Zero-point isotope shift between ²³Na¹¹⁸Sn and ²³Na¹²⁰Sn

The ⁴Σ⁻ state of ²³Na¹¹⁸Sn, not rotating and with electron spin ignored, is modelled in cm⁻¹ on the whole line by

H = −0.6940754 d²/dx² + V, V = 12820y² − 500y³ + 1200y⁴ − 600y⁵, y = 1 − e⁻ˣ < 1.

Here x = 0.89(r − 2.908) for a bond length r in Å, and the reduced mass 19.23844 u gives the kinetic coefficient K = 0.6940754. V was fitted to CCSD(T)/def2-TZVPP energies from 2.58 to 3.50 Å (rms error 0.7 cm⁻¹ about its unrounded minimum) and made to keep a single well outside that range; the rounded numbers define H.

For ²³Na¹²⁰Sn (reduced mass 19.29096 u) V is the same and K = 0.6921858. With E(K) the lowest eigenvalue, bound Δ = E(0.6940754) − E(0.6921858), and the rms spread of r in ²³Na¹¹⁸Sn. All claims are about this model, not about experiment.

Bounds, including derived ones and any figure marked "at least", are rounded outwards (lower ones down, upper ones up). Percentages of Δ come from the printed bounds, and ⟨V⟩ is the printed upper bound less the kinetic energy.

Sturm's theorem gives V ≥ 12760y², a Morse curve, so at each K used below

E(K) ≥ √(12760K) − K/4.

This is 93.934 for ²³Na¹¹⁸Sn and 93.807 for ²³Na¹²⁰Sn. The state exp(−px − be⁻ˣ) has kinetic energy Kp/2. For ²³Na¹¹⁸Sn, p = 135.47 and b = 136 give 47.013197 and ⟨V⟩ ≈ 47.184057, so E ≤ 94.197254, with energy variance 0.1049. For ²³Na¹²⁰Sn, p = 135.67 and b = 136.2 give 46.954424 and ⟨V⟩ ≈ 47.114694, so E ≤ 94.069118, with energy variance 0.1024. From V ≥ 12700y², the next levels are at least 280 and 279.7. Temple's inequality subtracts 0.1049/185.80 and 0.1024/185.63, leaving the lower bounds 94.196688 and 94.068565.

Subtracting gives −0.14 ≤ Δ ≤ 0.40 with the Morse bound, which does not even fix the sign. But H is linear in K, so E(K) is concave, and the slope Δ/0.0018896 lies between those of chords reaching a distance h further out on either side, to fictitious masses. Errors in E are then multiplied by 0.0018896/h, while curvature costs more as h grows. With h = 0.1, the Morse formula gives E(0.7940754) ≥ 100.461 and E(0.5921858) ≥ 86.778, so

(100.461 − 94.197254)/0.1 ≤ Δ/0.0018896 ≤ (94.069118 − 86.778)/0.1, or 0.118 ≤ Δ ≤ 0.138.

The table repeats this with three grades of bound on E, each also calculated at the fictitious masses. The last multiplies the trial state by a sextic in y (4 ms per mass), which gives [94.1970825, 94.1970826] and [94.0689509, 94.0689510] for the two real ones.

Δ from | Morse | Temple | Temple, 7 functions
subtraction | [−0.14, 0.40] | [0.1275, 0.1287] | [0.1281315, 0.1281317]
h = 0.3 | [0.114, 0.148] | [0.116, 0.147] | [0.116, 0.147]
h = 0.1 | [0.118, 0.138] | [0.1237, 0.1333] | [0.1237, 0.1333]
h = 0.03 | [0.109, 0.146] | [0.1266, 0.1297] | [0.1266, 0.1297]
h = 0.007 | [0.05, 0.20] | [0.1275, 0.1287] | [0.12772, 0.12855]
h = 0.001 | [−0.37, 0.63] | [0.1269, 0.1294] | [0.12799, 0.12827]

With the Morse bound, chords at h = 0.1 narrow the width from 421% of Δ to 16%. With Temple's, subtraction (0.94% of Δ) ties with the best chords (0.94%, at h = 0.007). With 7 functions, subtraction (0.00016% of Δ) beats the best chords (0.22%, at h = 0.001). The table's best ends give 0.1281315 ≤ Δ ≤ 0.1281317 cm⁻¹. The harmonic rule √12820·(√0.6940754 − √0.6921858) = 0.128492 is too high by at least 0.00036; less the Morse term 0.0018896/4 it is 0.128020, too low by at least 0.00011.

The slope dE/dK is ⟨−d²/dx²⟩. Chords to K = 0.6940754 ± 0.0007, with 11 functions, put it between 67.745 and 67.78, so Heisenberg's inequality gives Var x ≥ 1/(4·67.78). In the other direction, the sum rule Σₙ(Eₙ − E₀)|x₀ₙ|² = 0.6940754 gives Var x ≤ 0.6940754/(E₁ − E₀). From V ≥ 12780(y − 0.0002)² − 1, E₂ ≥ 465, and Lehmann's method with 10 functions proves E₁ − E₀ ≥ 187.377. Dividing by the scale 0.89 Å⁻¹, the rms spread of r in ²³Na¹¹⁸Sn lies in [6.823, 6.839] pm. A grid solution has 6.832 pm, with 0.40% of the sum rule beyond n = 1 (both uncertified). The harmonic value 6.81514 pm is too low by at least 0.0078 pm.

Gaps and ratios use the printed bounds unless stated. Intermediate decimals and uncertified values are each rounded from full precision.